The fifth electron miniband of a CdTe/CdMgTe superlattice with eight layers in 26.5 nm

At zero in-plane momentum, an electron's envelope u(z) has H = −(d/dz) p (d/dz) + V, with p = (38.1/m) meV nm² for a relative mass m. These model layers repeat without end:

layer | material | d (nm) | V (meV) | m
1 | Cd0.7Mg0.3Te | 1.5 | 360 | 0.12
2 | CdTe | 6 | 0 | 0.1
3 | Cd0.7Mg0.3Te | 1.5 | 360 | 0.12
4 | Cd0.9Mg0.1Te | 4 | 120 | 0.11
5 | Cd0.7Mg0.3Te | 1.5 | 360 | 0.12
6 | CdTe | 5 | 0 | 0.1
7 | Cd0.7Mg0.3Te | 2 | 360 | 0.12
8 | CdTe | 5 | 0 | 0.1

Enclose miniband 5 for all Bloch vectors, in meV.

All bounds are rounded outwards (lower ones down, upper ones up). Widths, gaps and percentages come from the printed bounds.

A free (Neumann) cut lets u jump, so it can only lower the levels. A hard (Dirichlet) one forces u = 0, and can only raise them. Neither leaves any dependence on the Bloch vector. Cutting all eight interfaces leaves boxes with levels V + p(jπ/d)², from j = 0 if free and j = 1 if hard. Here p ≈ 317.5, 381.0, 317.5, 346.4, 317.5, 381.0, 317.5, 381.0 and pπ²/d² ≈ 1393, 104.5, 1393, 213.7, 1393, 150.4, 783.4, 150.4. Rounded outwards, the free levels start 0, 0, 0, 104, 120, 150 and the hard ones 105, 151, 151, 334, 418, 602.

Cutting through the middles of layers 1, 3, 5 and 7 leaves four wells.

between layers | lowest free levels ≥ | lowest hard levels ≤
1 and 3 | 42.8, 173.8, 398.1 | 67.1, 268.7, 606.3
3 and 5 | 170.8, 344.8 | 235.7, 582.8
5 and 7 | 56.7, 224.6 | 85.5, 342.6
7 and 1 | 56.7, 224.6 | 85.5, 342.6

Sorted, these put miniband 5 in [173.8, 268.7] and miniband 6 above 224.6, which doesn't separate them.

Each level is certified by a count. A layer's solution with end values u and w gives ⟨H − E⟩ = a(u² + w²) − 2buw, where q = √(|E − V|/p), a = pq cot qd and b = pq/sin qd (hyperbolic if E < V). Adding these forms gives an exact Schur complement, a cyclic matrix in which neighbouring interfaces couple by −b (the last by +b if u is antiperiodic). So the levels below E number Σ ⌊qd/π⌋, over layers with E > V, plus that matrix's negative pivots (Wittrick–Williams).

By Floquet theory the bottom of miniband 5 is the fifth periodic level. At E = 211.9, with p and q unrounded in the later columns:

layer | E − V | q | qd | a | b
1 | −148.1 | 0.6830 | 1.024 | 281.00 | 178.72
2 | 211.9 | 0.7458 | 4.475 | 68.87 | −292.36
3 | −148.1 | 0.6830 | 1.024 | 281.00 | 178.72
4 | 91.9 | 0.5151 | 2.060 | −95.07 | 202.16
5 | −148.1 | 0.6830 | 1.024 | 281.00 | 178.72
6 | 211.9 | 0.7458 | 3.729 | 426.91 | −512.82
7 | −148.1 | 0.6830 | 1.366 | 247.04 | 118.35
8 | 211.9 | 0.7458 | 3.729 | 426.91 | −512.82

From the interface before layer 1, the diagonal is 707.91, 349.87, 349.87, 185.93, 185.93, 707.91, 673.95, 673.95 and the corner entry 512.82. These rounded entries have pivots 708, 305, 69.4, −274, 335, 613, 245, 1.9, of the same signs as the exact ones, so the count is 3 + 1 = 4 and the bottom is above 211.9.

The top of miniband 5 is the fifth antiperiodic level. At E = 219.8:

layer | E − V | q | qd | a | b
1 | −140.2 | 0.6645 | 0.997 | 277.52 | 180.29
2 | 219.8 | 0.7595 | 4.557 | 45.26 | −292.90
3 | −140.2 | 0.6645 | 0.997 | 277.52 | 180.29
4 | 99.8 | 0.5368 | 2.147 | −120.84 | 221.74
5 | −140.2 | 0.6645 | 0.997 | 277.52 | 180.29
6 | 219.8 | 0.7595 | 3.798 | 375.88 | −474.37
7 | −140.2 | 0.6645 | 1.329 | 242.78 | 120.13
8 | 219.8 | 0.7595 | 3.798 | 375.88 | −474.37

From the interface before layer 1, the diagonal is 653.40, 322.78, 322.78, 156.68, 156.68, 653.40, 618.66, 618.66 and the corner entry −474.37. These rounded entries have pivots 653, 273, 8.6, −3637, 170, 462, 132, −2.1, of the same signs as the exact ones, so the count is 3 + 2 = 5 and the top is below 219.8.

Bisecting on the same count gives the levels for each choice of cut:

cut at | bottom ≥ | top ≤ | excess over the last row's width | time
every interface | 120 | 418 | 3711% | –
every barrier | 173.8 | 268.7 | 1114% | 0.7 s
middle of layer 1 only | 209.2 | 239.6 | 289% | 90 ms on average
middle of layer 2 only | 195.9 | 227.0 | 298% | –
middle of layer 3 only | 188.7 | 224.5 | 358% | –
middle of layer 4 only | 192.5 | 250.4 | 640% | –
middle of layer 5 only | 210.8 | 229.8 | 143% | –
middle of layer 6 only | 187.1 | 248.7 | 688% | –
middle of layer 7 only | 211.90 | 219.90 | 2.3% | –
middle of layer 8 only | 186.7 | 245.5 | 652% | –
no cut | 211.96 | 219.78 | – | 0.1 s

The free cut in layer 3 loses about 23 at the bottom. Adding γu² just after it and subtracting γu² just before it changes nothing in the uncut crystal, but makes the bound 208.76 at γ = −370, 211.96 at γ = −750 and 210.16 at γ = −1500 meV nm. These γ are chosen from the uncut crystal's edge state, as about half, once and twice its p(du/dz)/u ≈ −748 there.

With no cut, the bottom is also at most 211.97 and the top at least 219.77, so the width lies in [7.80, 7.82]. Miniband 4 ends in [185.65, 185.66], so the gap below lies in [26.30, 26.32]. Miniband 6 starts in [253.76, 253.77], so the gap above lies in [33.98, 34.00].